The second light-hole miniband of a GaAs/AlGaAs superlattice with five layers in 19 nm

At zero in-plane momentum, a light hole's envelope u(z) has H = −(d/dz) p (d/dz) + V, with p = (38.1/m) meV nm² for a relative mass m. These model layers repeat without end:

layer | material | d (nm) | V (meV) | m
1 | Al0.4Ga0.6As | 2 | 200 | 0.13
2 | GaAs | 6 | 0 | 0.09
3 | Al0.3Ga0.7As | 2.5 | 150 | 0.12
4 | GaAs | 6 | 0 | 0.09
5 | Al0.1Ga0.9As | 2.5 | 50 | 0.1

Enclose miniband 2 for all Bloch vectors, in meV.

All bounds are rounded outwards (lower ones down, upper ones up). Widths, gaps and percentages come from the printed bounds.

A free (Neumann) cut lets u jump, so it can only lower the levels. A hard (Dirichlet) one forces u = 0, and can only raise them. Neither leaves any dependence on the Bloch vector. Cutting all five interfaces leaves boxes with levels V + p(jπ/d)², from j = 0 if free and j = 1 if hard. Here p ≈ 293.08, 423.3, 317.5, 423.3, 381.0 and pπ²/d² ≈ 723.1, 116.1, 501.4, 116.1, 601.7. Rounded outwards, the free levels start 0, 0, 50 and the hard ones 117, 117, 465.

Cutting through the middles of layers 1 and 3 leaves two wells.

between layers | lowest free levels ≥ | lowest hard levels ≤
1 and 3 | 33.1, 138.5 | 57.8, 235.3
3 and 1 | 29.6, 108.0 | 41.3, 156.7

Sorted, these put miniband 2 in [33.1, 57.8] and miniband 3 above 108.0, which proves a gap between them.

Each level is certified by a count. A layer's solution with end values u and w gives ⟨H − E⟩ = a(u² + w²) − 2buw, where q = √(|E − V|/p), a = pq cot qd and b = pq/sin qd (hyperbolic if E < V). Adding these forms gives an exact Schur complement, a cyclic matrix in which neighbouring interfaces couple by −b (the last by +b if u is antiperiodic). So the levels below E number Σ ⌊qd/π⌋, over layers with E > V, plus that matrix's negative pivots (Wittrick–Williams).

By Floquet theory the bottom of miniband 2 is the second antiperiodic level. At E = 43.3, with p and q unrounded in the later columns:

layer | E − V | q | qd | a | b
1 | −156.7 | 0.7312 | 1.462 | 238.61 | 104.93
2 | 43.3 | 0.3198 | 1.919 | −49.13 | 144.03
3 | −106.7 | 0.5797 | 1.449 | 205.53 | 91.45
4 | 43.3 | 0.3198 | 1.919 | −49.13 | 144.03
5 | −6.7 | 0.1326 | 0.332 | 157.94 | 149.64

From the interface before layer 1, the diagonal is 396.55, 189.48, 156.40, 156.40, 108.81 and the corner entry 149.64. These rounded entries have pivots 397, 162, 28.1, −141, 4.5, of the same signs as the exact ones, so the count is 0 + 1 = 1 and the bottom is above 43.3.

The top of miniband 2 is the second periodic level. At E = 49.4:

layer | E − V | q | qd | a | b
1 | −150.6 | 0.7168 | 1.434 | 235.42 | 106.22
2 | 49.4 | 0.3416 | 2.050 | −75.07 | 162.94
3 | −100.6 | 0.5629 | 1.407 | 201.51 | 93.09
4 | 49.4 | 0.3416 | 2.050 | −75.07 | 162.94
5 | −0.6 | 0.0397 | 0.099 | 152.90 | 152.15

From the interface before layer 1, the diagonal is 388.32, 160.35, 126.44, 126.44, 77.83 and the corner entry −152.15. These rounded entries have pivots 388, 131, −75.8, 241, −0.87, of the same signs as the exact ones, so the count is 0 + 2 = 2 and the top is below 49.4.

Bisecting on the same count gives the levels for each choice of cut:

cut at | bottom ≥ | top ≤ | excess over the last row's width | time
every interface | 0 | 117 | 1847% | –
every barrier | 33.1 | 57.8 | 311% | 0.3 s
middle of layer 1 only | 40.9 | 52.1 | 86% | 78 ms on average
middle of layer 2 only | 43.3 | 116.8 | 1123% | –
middle of layer 3 only | 38.4 | 51.2 | 113% | –
middle of layer 4 only | 35.6 | 105.3 | 1060% | –
middle of layer 5 only | 43.3 | 53.8 | 75% | –
no cut | 43.37 | 49.38 | – | 58 ms

The free cut in layer 3 loses about 5.0 at the bottom. Adding γu² just after it and subtracting γu² just before it changes nothing in the uncut crystal, but makes the bound 42.27 at γ = −120, 43.37 at γ = −250 and 41.67 at γ = −500 meV nm. These γ are chosen from the uncut crystal's edge state, as about half, once and twice its p(du/dz)/u ≈ −249 there.

With no cut, the bottom is also at most 43.38 and the top at least 49.37, so the width lies in [5.99, 6.01]. Miniband 1 ends in [34.28, 34.29], so the gap below lies in [9.08, 9.10]. Miniband 3 starts in [117.11, 117.12], so the gap above lies in [67.73, 67.75].